A donor and its image at an impenetrable interface

Let r₁ and r₂ be the distances from z = −2 and z = 2 on the axis. An electron is kept to z > 0, with ψ = 0 on the boundary and H = −½∇² − 0.5/r₁ − 1/r₂ (its own image is neglected), in effective atomic units. Enclose E, the lowest level with L_z = 1, in the 3D continuum.

Bounds are rounded outwards (lower ones down, upper ones up), as are the least and greatest ratios before they are added. Gaps come from the printed numbers.

Removing the wall and merging the charges gives E ≥ −9/32. Dropping the image and moving the wall up to the nucleus instead gives E ≤ −1/18.

With ξ, η = (r₁ ± r₂)/4 and ψ = (x + iy) f(ξ)g(η), 2r₁r₂(H − ε)ψ/ψ = α(ξ) + β(η), where
  αf = (1 − ξ²)f″ − 4ξf′ − (8εξ² + 6ξ)f,
  βg = (η² − 1)g″ + 4ηg′ + (8εη² − 2η)g.
For positive f and g that vanish at the wall, min α + min β ≥ 0 proves E ≥ ε, and max α + max β ≤ 0 proves E ≤ ε, since (H − ε)ψ/ψ then has one sign (Barta). Write ε = −p²/8. Put t = (ξ − 1)/(ξ + 1) in f and η = 1 − t in g, with derivatives in t from now on. The form f = e^(−pξ)(ξ + 1)^σ u(t), with σ = 3/p − 2, keeps α bounded. When a quotient's numerator and denominator are expanded in t^j(1 − t)^(n − j), it is a weighted mean of the ratios of their coefficients.

At p = 1.12:
  49αu = −(49t − 98t² + 49t³)u″ − (98 − 251.02t − 66.5t²)u′ − (79.5144 + 55.8125t)u,
  u = 5 + t,
  α = (−495.572 − 107.5569t + 10.6875t²)/[49(5 + t)],
  with ratios −495.572/245 ≈ −2.023, −1098.7009/539 ≈ −2.038, −592.4414/294 ≈ −2.015.
  βg = −(2t − t²)g″ − (4 − 4t)g′ − (3.2544 − 4.5088t + 1.2544t²)g, and a finite β needs g″(1) = 0,
  g = (1 − t)(6 − 2t + t²) = 6 − 8t + 3t² − t³,
  β = (12.4736 − 2.4384t − 1.7984t² + 7.0176t³ − 1.2544t⁴)/(6 − 2t + t²),
  with ratios 12.4736/6 ≈ 2.079, 47.456/22 ≈ 2.157, 65.728/31 ≈ 2.120, 46/20 ≈ 2.300, 14/5 ≈ 2.800.
Since −2.04 + 2.07 > 0, E ≥ −0.15680.

At p = 1.1:
  121αu = −(121t − 242t² + 121t³)u″ − (242 − 598.4t − 176t²)u′ − (223.19 + 152t)u,
  u = 9 + 2t,
  α = (−2492.71 − 617.58t + 48t²)/[121(9 + 2t)],
  with ratios −2492.71/1089 ≈ −2.289, −5603/2420 ≈ −2.315, −3062.29/1331 ≈ −2.301.
  βg = −(2t − t²)g″ − (4 − 4t)g′ − (3.21 − 4.42t + 1.21t²)g,
  g = (1 − t)(33 − 11t + 5t² − t³ + t⁴) = 33 − 44t + 16t² − 6t³ + 2t⁴ − t⁵,
  β = (70.07 − 10.83t + 7.4t² − 37.38t³ + 26.32t⁴ + 5.63t⁵ − 1.21t⁶)/(33 − 11t + 5t² − t³ + t⁴),
  with ratios 70.07/33 ≈ 2.123, 409.59/187 ≈ 2.190, 1004.3/445 ≈ 2.257, 1285.32/569 ≈ 2.259, 901.33/413 ≈ 2.182, 342/162 ≈ 2.111, 60/27 ≈ 2.222.
Since −2.28 + 2.26 < 0, E ≤ −0.15125.

Polynomials fitted to flatten α and β do better, and are checked exactly. Numerical solutions guide the fits and each ε. The ranges are taken at ε ≈ E, and gaps are relative to the free level's binding 1/8 for charge 1.
degree | range of α | range of β | lower | upper | relative gap | seconds
2 | 8.5e-5 | 3.2 | −0.208 | −0.115 | 0.74 | 0.1
3 | 2.6e-6 | 0.39 | −0.1559 | −0.1473 | 0.069 | 0.07
4 | 1.5e-7 | 0.17 | −0.1553 | −0.1515 | 0.030 | 0.08
6 | 1.2e-9 | 0.0071 | −0.15354 | −0.15337 | 0.0014 | 0.1
8 | 2.1e-11 | 3.1e-4 | −0.1534608 | −0.1534538 | 5.6e-5 | 0.2
11 | 9.8e-14 | 2.5e-6 | −0.153457349 | −0.153457292 | 4.6e-7 | 0.2
α and β approach the separation constants −2.192 and 2.192 (uncertified).

Varying the nucleus's z:
nucleus's z | lower | upper
1.4 | −0.14467 | −0.14466
1.8 | −0.15075 | −0.15074
2 | −0.15346 | −0.15345
2.8 | −0.16129 | −0.16128